A renormalized lower bound for a spin-½ chain with XXZ, YIY and ZXX terms

Each site n ∈ ℤ has a spin ½, with Pauli matrices Xₙ, Yₙ, Zₙ, and

H = Σₙ [−XₙXₙ₊₁Zₙ₊₂ + 0.5 YₙYₙ₊₂ − ZₙXₙ₊₁Xₙ₊₂].

Bound the ground-state energy per site, e, by consistent marginals that a matrix-product tensor compresses.

Bounds are rounded outwards (lower ones down, upper ones up). Gaps come from the printed numbers.

Take the matrix-product state with A(↑) = [[20, −4], [4, 0]] and A(↓) = [[11, 7], [−7, 8]]. On the entries 11, 12, 22 of a symmetric M, its transfer map M → ΣAMAᵀ is [[521, −6, 65], [3, 23, 56], [65, −112, 64]], with leading eigenvalue 529.62. Contracting with the left and right fixed points [[0.881, −0.018], [−0.018, 0.119]] and [[0.881, 0.018], [0.018, 0.119]] (shown rounded) gives ⟨XₙXₙ₊₁Zₙ₊₂⟩ = 0.4408, ⟨YₙYₙ₊₂⟩ = 0.0693 and ⟨ZₙXₙ₊₁Xₙ₊₂⟩ = 0.4408, so e ≤ −0.846. Bond dimension χ = 48 gives e ≤ −0.908. The best product state found has −0.770, which puts the correlation energy at about 0.138. Gaps to −0.908, in brackets below, are fractions of that.

Minimizing the energy over density matrices of a window whose left and right marginals agree gives e ≥ −1.50001 on 3 sites (429%), −1.187 on 4 (202%), −1.036 on 5 (93%), −1.036 on 6 (93%), −0.964 on 7 (41%) and −0.958 on 8 (36%), the last in 11 s.

Beyond six sites, keep only ω = (1⊗W⊗1)ρ(1⊗W⊗1)ᵀ, of side 4χ², where W sends the inner spins to the product of their matrices: ↑↑ → [[384, −80], [80, −16]], ↑↓ → [[248, 108], [44, 28]], ↓↑ → [[248, −44], [−108, 28]], ↓↓ → [[72, 133], [−133, 15]], and so on. If R and L multiply in one more spin's matrix on the right and on the left, the next length's ω′ ⪰ 0 has tr_right ω′ = (1⊗R)ω(1⊗R)ᵀ and tr_left ω′ = (L⊗1)ω(L⊗1)ᵀ. The state is also averaged over the rotation by π about z, which the six-site ρ must respect. The true state meets all these conditions whatever the tensor, so each entry below is a lower bound on e. A column ends when it stalls, closes the gap or grows costly.

sites | side of ρ | the tensor above | a χ = 3 tensor with energy −0.889 | a χ = 4 tensor with energy −0.893
8 | 256 | −1.034 (91%), 0.1 s | −0.988 (58%), 0.3 s | −0.963 (40%), 2 s
12 | 4096 | −1.034 (91%), 0.2 s | −0.988 (58%), 0.9 s | −0.960 (38%), 14 s
16 | 65536 | not run | not run | −0.960 (38%), 19 s

With χ = 2, 3 or 4, compression by these tensors does no better than eight full sites. A random χ = 2 tensor gives −1.026 (86%) on 12 sites, which beats the tensor above there. Altogether −0.958 ≤ e ≤ −0.908. The lower bound comes from the uncompressed window of eight sites, and the upper from the state with χ = 48, by separate certificates that are not printed.

uncertified mean | optimum on 16 sites, χ = 4 | a trial state of large χ
XₙXₙ₊₁Zₙ₊₂ | 0.5180 | 0.4829
YₙYₙ₊₂ | 0.1538 | 0.1149
ZₙXₙ₊₁Xₙ₊₂ | 0.5180 | 0.4829